Consistent marginals for the spin-(½, 1) XXZ comb

Each cell n ∈ ℤ has spins aₙ and bₙ of lengths ½ and 1 (ħ = 1), and

H = Σₙ [aˣₙaˣₙ₊₁ + aʸₙaʸₙ₊₁ + 0.5 (aᶻₙaᶻₙ₊₁ + aˣₙbˣₙ + aʸₙbʸₙ) + 0.25 aᶻₙbᶻₙ].

Bound the ground-state energy per cell, e, by requiring a cluster's density matrix to look translation invariant.

Gaps and percentages come from the printed, rounded numbers, unless stated otherwise.

On the consecutive sites a₁, b₁, a₂, b₂, a₃ (written a₁…a₃), sharing each term equally among its copies gives

K = (1/2) (aˣ₁aˣ₂ + aʸ₁aʸ₂ + aˣ₂aˣ₃ + aʸ₂aʸ₃) + (1/4) (aᶻ₁aᶻ₂ + aᶻ₂aᶻ₃ + aˣ₁bˣ₁ + aʸ₁bʸ₁ + aˣ₂bˣ₂ + aʸ₂bʸ₂) + (1/8) (aᶻ₁bᶻ₁ + aᶻ₂bᶻ₂),

whose translates add up to H. The sectors of K begin at −0.6866 for total Sᶻ = ±½ (18 states), −0.644 for ±3/2 (12), −0.443 for ±5/2 (5) and 0.25 for ±7/2 (1). So e ≥ −0.6866 (bounds are verified and rounded outwards). Averaged over translations, the true state has the same reduced density matrix (marginal) on a₁b₁a₂ and a₂b₂a₃, and minimizing ⟨K⟩ under that condition raises the bound to −0.6525. To see what matters, each row below requires one more operator to have the same mean on all its copies in the cluster. Each was picked for its gain and simplicity, from up to 13 tried at that step.

operator | copies' means in the previous optimal density matrix | e ≥ | part of the full gain so far | lost if only this row is dropped (from unrounded values)
aᶻₙbᶻₙ | −0.21, −0.09 | −0.6741 | 37% | 0.2%
aˣₙbˣₙ + aʸₙbʸₙ | −0.617, −0.539 | −0.6693 | 51% | 37%
bˣₙaˣₙ₊₁ + bʸₙaʸₙ₊₁ | 0.40, 0.56 | −0.6573 | 86% | 40%
(bᶻₙ)² | 0.52, 0.41 | −0.6547 | 94% | 4%
aᶻₙaᶻₙ₊₁ | −0.073, −0.081 | −0.6545 | 94% | 5%
aˣₙaˣₙ₊₁ + aʸₙaʸₙ₊₁ | −0.302, −0.281 | −0.65281 | 99% | 5%

The multipliers of these conditions add terms that cancel between translates. Rounded, they give the certificate

K′ = 0.36 (aˣ₁aˣ₂ + aʸ₁aʸ₂) + 0.64 (aˣ₂aˣ₃ + aʸ₂aʸ₃) + 0.48 aᶻ₁aᶻ₂ + 0.02 aᶻ₂aᶻ₃ − 0.06 (aˣ₁bˣ₁ + aʸ₁bʸ₁) + 0.56 (aˣ₂bˣ₂ + aʸ₂bʸ₂) + 0.14 aᶻ₁bᶻ₁ + 0.11 aᶻ₂bᶻ₂ − 0.16 (bˣ₁aˣ₂ + bʸ₁aʸ₂) + 0.16 (bˣ₂aˣ₃ + bʸ₂aʸ₃) + 0.02 (bᶻ₁)² − 0.02 (bᶻ₂)².

The sectors of K′ begin at −0.65312 for total Sᶻ = ±½, −0.617 for ±3/2, −0.514 for ±5/2 and 0.25 for ±7/2. So e ≥ −0.6532. The last row's −0.65281 uses the multipliers before rounding, and the full −0.6525 uses all the conditions, in separate certificates.

Matrix-product states of bond dimension χ give e ≤ −0.617 (χ = 2), −0.623 (χ = 4) and −0.624 (χ = 8 to 32). The best product state found has −0.500, so the correlation energy is about 0.124. The table's three lower bounds impose no condition, equal means for the terms of H, and equal marginals. The gap from the third to −0.624 is given relative to the correlation energy.

best cluster tried of each length | states | no condition | terms of H | marginals | gap | time
a₁b₁a₂ | 12 | −0.785 | −0.785 | −0.785 | 130% | 0.04 s
a₁…b₂ | 36 | −0.759 | −0.759 | −0.759 | 109% | 0.06 s
a₁…a₃ | 72 | −0.6866 | −0.667 | −0.6525 | 23% | 0.1 s
b₁…a₄ | 216 | −0.6866 | −0.667 | −0.642 | 15% | 0.2 s
a₁…a₄ | 432 | −0.669 | −0.648 | −0.636 | 9.7% | 0.8 s

Hence −0.636 ≤ e ≤ −0.624. The lower bound comes from the marginals on a₁…a₄, by a separate certificate that is not printed. On a₁…a₄, operators outside H close 50% of the gap left at −0.648.

uncertified mean | optimum on 5 spins | on 7 | trial state
aˣₙaˣₙ₊₁ + aʸₙaʸₙ₊₁ | −0.287 | −0.278 | −0.266
aᶻₙaᶻₙ₊₁ | −0.079 | −0.073 | −0.070
aˣₙbˣₙ + aʸₙbʸₙ | −0.579 | −0.576 | −0.580
aᶻₙbᶻₙ | −0.146 | −0.133 | −0.136
bˣₙaˣₙ₊₁ + bʸₙaʸₙ₊₁ | 0.466 | 0.448 | 0.432
(bᶻₙ)² | 0.480 | 0.463 | 0.478

The optimum has entropy 1.01 bits on a₁…a₃ but 1.82 on a₁b₁a₂, a drop that no translation-invariant state can have. On a₁…a₄ the drop is 0.58 bits.

With coefficient g on O = aᶻₙbᶻₙ, equal marginals within a₁…a₄ and freshly optimized trial states with χ ≤ 16 give:

g | e ≥ | e ≤ | product state | gap | ⟨O⟩ at the optimum | in the trial state
0.125 | −0.621 | −0.609 | −0.500 | 11% | −0.107 | −0.112
0.25 | −0.636 | −0.624 | −0.500 | 9.7% | −0.133 | −0.136
0.375 | −0.655 | −0.643 | −0.500 | 8.4% | −0.161 | −0.163
0.5 | −0.677 | −0.665 | −0.500 | 7.3% | −0.197 | −0.195
0.75 | −0.738 | −0.726 | −0.506 | 5.5% | −0.299 | −0.329